Certifying the spin gap of a 12-site piece of the triangular lattice in the Hubbard model

The sites, with one orbital each, lie on a triangular grid:

   1               2
 3   4   5   6   7   8
   9      10  11
                12

The 17 nearest-neighbour bonds are 3–4–5–6–7–8, 10–11–12, 1–3, 1–4, 2–7, 2–8, 3–9, 4–9, 5–10, 6–10, 6–11 and 7–11. The Hamiltonian is H = −t Σ hᵢⱼ + U Σ nᵢ↑nᵢ↓, where hᵢⱼ = Σσ (c†ᵢσ cⱼσ + h.c.) hops along a bond. Here t = −1 and U = 4, so energies are in units of |t|.

For six electrons in this finite lattice model, E(S) is the lowest energy with total spin S. Which spin lies lowest, and by how much?

Bounds are rounded outwards (lower ones down, upper ones up). Gaps and ratios come from the rounded numbers.

The one-electron levels are −2.072, −1.899, −1.485, −1.177, −1, −0.620, −0.160, 0, 0.780, 1.771, 2.640 and 3.222, so six free electrons close a shell below a gap of 0.308. Site by site, the frontier orbitals are (0.45, 0.07, −0.48, −0.19, −0.14, 0.39, −0.19, 0.07, 0.45, 0.01, −0.27, 0.18) at −1.485 and (0.12, −0.05, −0.57, 0.43, −0.18, −0.39, 0.10, −0.05, 0.12, 0.17, 0.37, −0.31) at −1.177.

S | multiplets | free electrons | E(S) ≤ (Lanczos vector)
0 | 15,730 | −10.91 | −9.0032
1 | 23,166 | −10.60 | −9.0117
2 | 8,580 | −9.71 | −8.8097
3 | 924 | −8.25 | −8.2536

The trial states suggest Δ = E(0) − E(1) ≈ 0.0085, but a positive lower bound on Δ needs a lower bound on E(0) above −9.0117. We minimize ⟨H⟩ over moments for which ⟨A†B⟩ is a positive semidefinite matrix, and verify the dual solution in interval arithmetic. The sector enters as ⟨A†Z⟩ = 0 for Z = Σnᵢ − 6 and the total Sᶻ − S and S⁺, which annihilate a multiplet's top state. Moments are averaged over the four permutations of the sites that preserve H. Rung 0 draws A and B from 1, cᵢσ, nᵢ, nᵢ↑nᵢ↓, cᵢ↑cᵢ↓ and the spins Sᵢ, and each later rung adds a family, all together with adjoints, spin-rotated images and i ↔ j.

rung | added | moments | seconds | E(0) ≥ | E(1) ≥ | Δ ≥ | Δ ≤
0 | – | 347 and 635 | 0.4 | −10.9127 | −10.6043 | −1.9010 | 1.6011
1 | nᵢ↓cᵢ↑ on the 12 sites | 486 and 913 | 1.4 | −9.9477 | −9.8333 | −0.9360 | 0.8301
2 | Sᶻᵢcⱼ↑ + S⁻ᵢcⱼ↓ on the 17 bonds | 1231 and 2487 | 11 | −9.3738 | −9.3329 | −0.3621 | 0.3297

No rung proves Δ > 0: the last leaves 0.3706 between the bounds on E(0), which is 44 times the expected gap. The differences of each rung's two lower bounds, −0.1144 and −0.0409 from rung 1 on, are only estimates, and rungs 1 and 2 have the sign opposite to the trial states'.

Fixing Sᶻ = 0 alone could never prove this order, since the triplet has such a component too. At rung 1 the bound with no condition on the spin is −9.9477, against −9.9477 for S = 0.

Some uncertified moments at rung 2, beside the symmetry-averaged trial states', are:

moment | S = 0, optimum | S = 0, trial | S = 1, optimum | S = 1, trial
⟨Sᶻ₁⟩ | 0.000 | 0.000 | 0.044 | 0.083
⟨Sᶻ₂⟩ | 0.000 | 0.000 | 0.239 | 0.260
⟨Sᶻ₃⟩ | 0.000 | 0.000 | 0.143 | 0.255
⟨Sᶻ₄⟩ | 0.000 | 0.000 | 0.026 | −0.025
⟨Sᶻ₅⟩ | 0.000 | 0.000 | 0.027 | 0.017
⟨Sᶻ₆⟩ | 0.000 | 0.000 | 0.094 | 0.055
⟨Sᶻ₇⟩ | 0.000 | 0.000 | 0.081 | 0.067
⟨Sᶻ₁₀⟩ | 0.000 | 0.000 | 0.010 | −0.020
⟨h₁₃⟩ | −0.723 | −0.603 | −0.702 | −0.641
⟨h₁₄⟩ | −0.613 | −0.531 | −0.607 | −0.587
⟨h₂₇⟩ | −0.448 | −0.427 | −0.427 | −0.422
⟨h₂₈⟩ | −0.696 | −0.833 | −0.779 | −0.836
⟨h₃₄⟩ | −0.041 | −0.172 | −0.049 | −0.047
⟨h₄₅⟩ | −0.916 | −0.947 | −0.905 | −0.931
⟨h₅₆⟩ | −0.694 | −0.758 | −0.663 | −0.738
⟨h₅,₁₀⟩ | −0.488 | −0.421 | −0.501 | −0.449
electrons per orbital at −1.899 | 1.563 | 1.725 | 1.502 | 1.712
electrons per orbital at −1.485 | 1.226 | 0.829 | 1.154 | 0.893
electrons per orbital at −1.177 | 0.389 | 0.332 | 0.463 | 0.290
electrons per orbital at −1.000 | 0.871 | 1.000 | 0.943 | 1.000

For other values of U the first rungs give these lower bounds on Δ.

U | E(1) ≤ | E(0) ≤ | difference | rung 1 | rung 2
−8 | −22.206 | −27.350 | −5.144 | −6.102 | −5.873
−2 | −12.604 | −13.518 | −0.914 | −1.421 | −1.225
1 | −9.910 | −10.126 | −0.216 | −0.420 | −0.284
2 | −9.473 | −9.558 | −0.085 | −0.615 | −0.282
8 | −8.615 | −8.614 | 0.001 | −1.248 | −0.537
16 | −8.381 | −8.385 | −0.004 | −1.430 | −0.645